Three spinless fermions in a row of four wells, in one dimension

Three spinless fermions (ħ = m = 1) move in the continuum on the whole line, in the potential v(x) = −4 exp(−(x + 4.5)²) − 4 exp(−(x + 1.5)²) − 4.5 exp(−(x − 1.5)²) − 4 exp(−(x − 4.5)²). They have the softened dipolar repulsion w(r) = 1/(r² + 1)^(3/2). E is the lowest level, and E′ the second level.

Bounds, including those on v and orbital energies, are rounded outwards (lower ones down, upper ones up). Tabulated gaps come from the printed numbers.

Cutting the line at ±8 with Neumann conditions can only lower E, and v ≥ −0.001 outside. With one, two or three particles out there, their repulsion dropped and the rest bounded as below, the energy is at least −6.006 − 0.001 = −6.007, −3.208 − 2 × 0.001 = −3.210 or −3 × 0.001 = −0.003. So a lower bound for |x| < 8 holds on the whole line, up to −6.007.

Inside the cuts, orbitals 1 to 5 have energies of at least −3.2079, −2.8183, −2.7839, −2.7585, −1.2456. Dropping w gives E ≥ −3.2079 − 2.8183 − 2.7839 = −8.8101.

A preliminary trial state gives E ≤ −8.74. Bazley's inequality w ≥ P[P(w + c)⁻¹P]⁻¹P − c holds for any projection P and shift c > 0. If P keeps the orbital products with energy under the cutoff −8.74 + 3c, all others stay at or above −8.74, and a finite matrix gives the bound. Projected singly, the pairs in the orbitals (1,2,3), even or odd under exchange, would trade means for harmonic means:
pair | number | ⟨w⟩ | 1/⟨1/(w + 0.5)⟩ − 0.5
(1,2) odd | 1 | 0.030 − 0.003 ≈ 0.027 | 0.025
(1,3) odd | 1 | 0.049 − 0.006 ≈ 0.043 | 0.041
(2,3) odd | 1 | 0.010 − 0.006 ≈ 0.004 | 0.004
First order is about −8.8101 + 0.027 + 0.043 + 0.004 ≈ −8.736. The cutoff −7.24 keeps five states and gives −8.747. The best trial state's main configurations in the first eight orbitals have these uncertified weights.
orbitals | energy | in that matrix's lowest state | in the best trial state
(1,2,3) | −3.2079 − 2.8183 − 2.7839 = −8.8101 | 0.9057 | 0.8975
(1,3,4) | −3.2079 − 2.7839 − 2.7585 = −8.7503 | 0.0942 | 0.1021
all others | – | 0.0001 | 0.0004

Rayleigh–Ritz with walls at ±8 gives upper bounds, and gaps are relative to w's effect, 0.0661.
c | cutoff | Neumann states | lower | upper | gap | time
0.5 | −7.24 | 5 | −8.7464 | −8.7433 | 4.7% | 30 ms
1 | −5.74 | 34 | −8.74445 | −8.74387 | 0.88% | 30 ms
2 | −2.74 | 174 | −8.744089 | −8.744026 | 0.095% | 50 ms
3 | 0.26 | 437 | −8.744058 | −8.744039 | 0.029% | 0.095 s
So −8.744058 ≤ E ≤ −8.744039. Even without w, the enclosures of the orbital energies would leave a gap of 7.5×10⁻⁶. Removing particles in turn leaves two particles in [−6.00570, −6.00569], costing 2.738339 to 2.738368, then one particle in [−3.20781, −3.20780], costing 2.79788 to 2.79790.

The same method encloses the other states.
state | bound without w (inside the cuts) | main orbitals and weight | lower | upper | minus E
second level | −8.7847 | (1,2,4), over 99% | −8.693255 | −8.693234 | [0.050784, 0.050824]
third level | −8.7503 | (1,3,4), 90% | −8.675357 | −8.675337 | [0.068682, 0.068721]

Other repulsions give:
w | E | E′ − E
0.1/(r² + 1)^(3/2) | [−8.80258, −8.80257] | [0.02724, 0.02726]
0.25/(r² + 1)^(3/2) | [−8.79195, −8.79193] | [0.03042, 0.03045]
0.5/(r² + 1)^(3/2) | [−8.77506, −8.77504] | [0.03643, 0.03647]
1.5/(r² + 1)^(3/2) | [−8.71580, −8.71577] | [0.06731, 0.06737]